Whole electrons as constraints: SiBr as its bond stretches, (9e, 7o)

The bond length is set to r = 2.24, 3.2, 3.8 and 4.5 Å. At each point H is the Coulomb Hamiltonian of 9 electrons in the 7 active orbitals of a ²B₂ CASSCF/cc-pVDZ solution, with 20 inner orbitals (11 a₁, 1 a₂, 4 b₁, 4 b₂) kept full. This finite model is defined by its integrals in double precision, and its lower bounds say nothing about the continuum.

The active orbitals are rotated to diagonalize their Löwdin population on one side of the bond, A (Si), assigned to A if that exceeds ½, and made natural within each side. At 4.5 Å, A has orbitals 1, 2, 3 and 4 of these (C2v labels):
1 (a₁): Si 3sσ
2 (b₂): Si 3pπ
3 (a₁): Si 3pσ
4 (b₁): Si 3pπ
5 (b₂): Br 4pπ
6 (b₁): Br 4pπ
7 (a₁): Br 4pσ

E(r) is H's lowest doublet eigenvalue, in millihartree (mEh) from −2861.335 hartree, and the stretching energy is E(4.5 Å) − E(2.24 Å). Do the density-matrix lower bounds share out fractions of an electron, and what does it buy to forbid that?

Energy bounds are rounded outwards (lower ones down, upper ones up). The gaps and percentages that follow come from the printed numbers.

⟨H⟩ is linear in the one- and two-electron density matrices (the moments), so its minimum under conditions that every state obeys is a lower bound, here certified in interval arithmetic. The minimizing moments are called the optimum. With annihilators a, occupations n = a†a and their total N, ⟨B†B⟩ ≥ 0 for any linear combination B of monomials aa (D), a†a† (Q) or a†a (G). For aaa (T1) or a†aa (T2), the three-electron terms cancel in ⟨B†B + BB†⟩ ≥ 0. With S_z = S = 1/2, the sum rules are ⟨X(N↑ − 5)⟩ = ⟨X(N↓ − 4)⟩ = ⟨XS₊⟩ = 0 for X = 1 or a†a.

A count K, meaning a sum of occupations with integer coefficients, has integer eigenvalues, so ⟨(K − j)(K − j − 1)⟩ ≥ 0 for every whole j. This cut is linear in the moments. It says that if ⟨K⟩ has the fractional part f, then K's variance is at least f(1 − f), where G only asks for 0.

Full CI gives a numerically exact trial state Ψ, and a stretching energy of 108.237 mEh. Each lower bound below is followed by its gap to the trial energy, as a share of that. N_A counts the active electrons on A, and is listed by its mean and variance (rounded and uncertified).
r | E ≤ | N_A in Ψ | E ≥ by DQG | its N_A | E ≥ by DQG+T1+T2 | its N_A
2.24 Å | −0.409 | 3.779, 0.439 | −3.08 (2.5%) | 3.785, 0.433 | −0.454 (0.042%) | 3.779, 0.439
3.2 Å | 62.368 | 3.681, 0.275 | 59.19 (2.9%) | 3.688, 0.272 | 62.337 (0.029%) | 3.681, 0.275
3.8 Å | 96.302 | 3.851, 0.147 | 93.56 (2.5%) | 3.857, 0.142 | 96.285 (0.016%) | 3.851, 0.147
4.5 Å | 107.828 | 3.980, 0.023 | 105.09 (2.5%) | 3.980, 0.023 | 107.825 (0.0028%) | 3.980, 0.023
At 4.5 Å neither optimum clearly breaks the cut for N_A, but other counts can still be too sharp.

At 4.5 Å, Ψ has the leading weights |2110221⟩ 0.955, |2100222⟩ 0.021, |0112221⟩ 0.018, |1102221⟩ 0.0026 (digits are occupations), and the mean occupations 1.96, 1.00, 0.98, 0.04, 2.00, 2.00, 1.02. The DQG optimum has 1.94, 1.00, 0.98, 0.06, 2.00, 2.00, 1.02. A search over coefficients 0 and ±1 now adds, at first one at a time, cuts that are violated by over 0.001 (n with no arrow counts both spins). Each line describes the optimum under the cuts above it, only the first few are shown, and a sum marked ≈ was taken before rounding. From DQG, each line's cut is the best of up to six tried.

From DQG, where E ≥ 105.09:
K = n₁↓ + n₇↓ − n₁↑ has the mean 0.971 + 0.690 − 0.974 ≈ 0.687 and, from its terms' variances and covariances, the variance 0.028 + 0.214 + 0.026 + 2(0.004 − 0.025 − 0.016) ≈ 0.193, below 0.687×0.313 = 0.215 (in Ψ, 0.670 and 0.222). Imposing ⟨K(K − 1)⟩ ≥ 0 gives E ≥ 105.49, with 15% of the gap closed.
K = n₁↓ + n₅ + n₆ − n₁↑ − n₂↓ has the mean 3.840 and the variance 0.122, below 0.840×0.160 = 0.134 (in Ψ, 3.858 and 0.124). Imposing ⟨(K − 3)(K − 4)⟩ ≥ 0 gives E ≥ 105.53, with 16% of the gap closed so far.
K = n₁↓ + n₂↑ + n₃↑ + n₄↑ has the mean 2.6656 and the variance 0.2157, below 0.6656×0.3344 = 0.2226 (in Ψ, 2.6498 and 0.2286). Imposing ⟨(K − 2)(K − 3)⟩ ≥ 0 gives E ≥ 105.61, with 19% of the gap closed so far.
K = n₂ + n₄↑ has the mean 1.0300 and the variance 0.0216, below 0.0300×0.9700 = 0.0291 (in Ψ, 1.0216 and 0.0211). Imposing ⟨(K − 1)(K − 2)⟩ ≥ 0 gives E ≥ 105.63, with 20% of the gap closed so far.

At 3.2 Å, the orbitals are 1 [Si 3sσ, a₁], 2 [Si 3pπ, b₂], 3 [Si 3pσ, a₁], 4 [Si 3pπ, b₁], 5 [Br 4pπ, b₂], 6 [Br 4pπ, b₁] and 7 [Br 4pσ, a₁], with the first 4 on A. Ψ has the leading weights |2110221⟩ 0.554, |2100222⟩ 0.337, |2101212⟩ 0.043, |2120220⟩ 0.017, and the mean occupations 1.95, 1.01, 0.62, 0.09, 1.98, 1.95, 1.39. The DQG optimum has 1.94, 1.02, 0.61, 0.12, 1.98, 1.93, 1.40.

From DQG, where E ≥ 59.19:
K = n₃↓ + n₇↓ − n₂↑ has the mean 0.0130 and the variance 0.0074, below 0.0130×0.9870 = 0.0128 (in Ψ, 0.0044 and 0.0054). Imposing ⟨K(K − 1)⟩ ≥ 0 gives E ≥ 59.22, with 0.9% of the gap closed.
K = n₂ + n₄↑ + n₅↓ has the mean 2.0758 and the variance 0.0637, below 0.0758×0.9242 = 0.0701 (in Ψ, 2.0516 and 0.0493). Imposing ⟨(K − 2)(K − 3)⟩ ≥ 0 gives E ≥ 59.25, with 1.9% of the gap closed so far.
K = n₁↓ + n₄↓ + n₆↓ has the mean 1.9883 and the variance 0.0086, below 0.9883×0.0117 = 0.0116 (in Ψ, 1.9958 and 0.0052). Imposing ⟨(K − 1)(K − 2)⟩ ≥ 0 gives E ≥ 59.26, with 2.2% of the gap closed so far.

The lower bounds after up to 31 such cuts each (at most 12 a round), with the share of each gap that the cut for N_A alone closes, and that all of them close (– if the search found none violated by over 0.001 at the start, or there was no gap):
r | DQG and cuts | N_A alone | all cuts | DQG+T1+T2 and cuts | N_A alone | all cuts
2.24 Å | −3.06 (2.4%) | – | 0.7% | −0.454 (0.042%) | – | –
3.2 Å | 59.28 (2.9%) | – | 2.8% | 62.337 (0.029%) | – | –
3.8 Å | 93.83 (2.3%) | – | 9.8% | 96.285 (0.016%) | – | –
4.5 Å | 105.66 (2.0%) | – | 21% | 107.825 (0.0028%) | – | –

At 4.5 Å, DQG with cuts (15 s, the whole search included) is still looser than DQG+T1+T2 without (5.0 s). In this orbital space the stretching energy is at least 105.09 − (−0.409) = 105.499 mEh by DQG, and at least 107.825 − (−0.409) = 108.234 by DQG+T1+T2.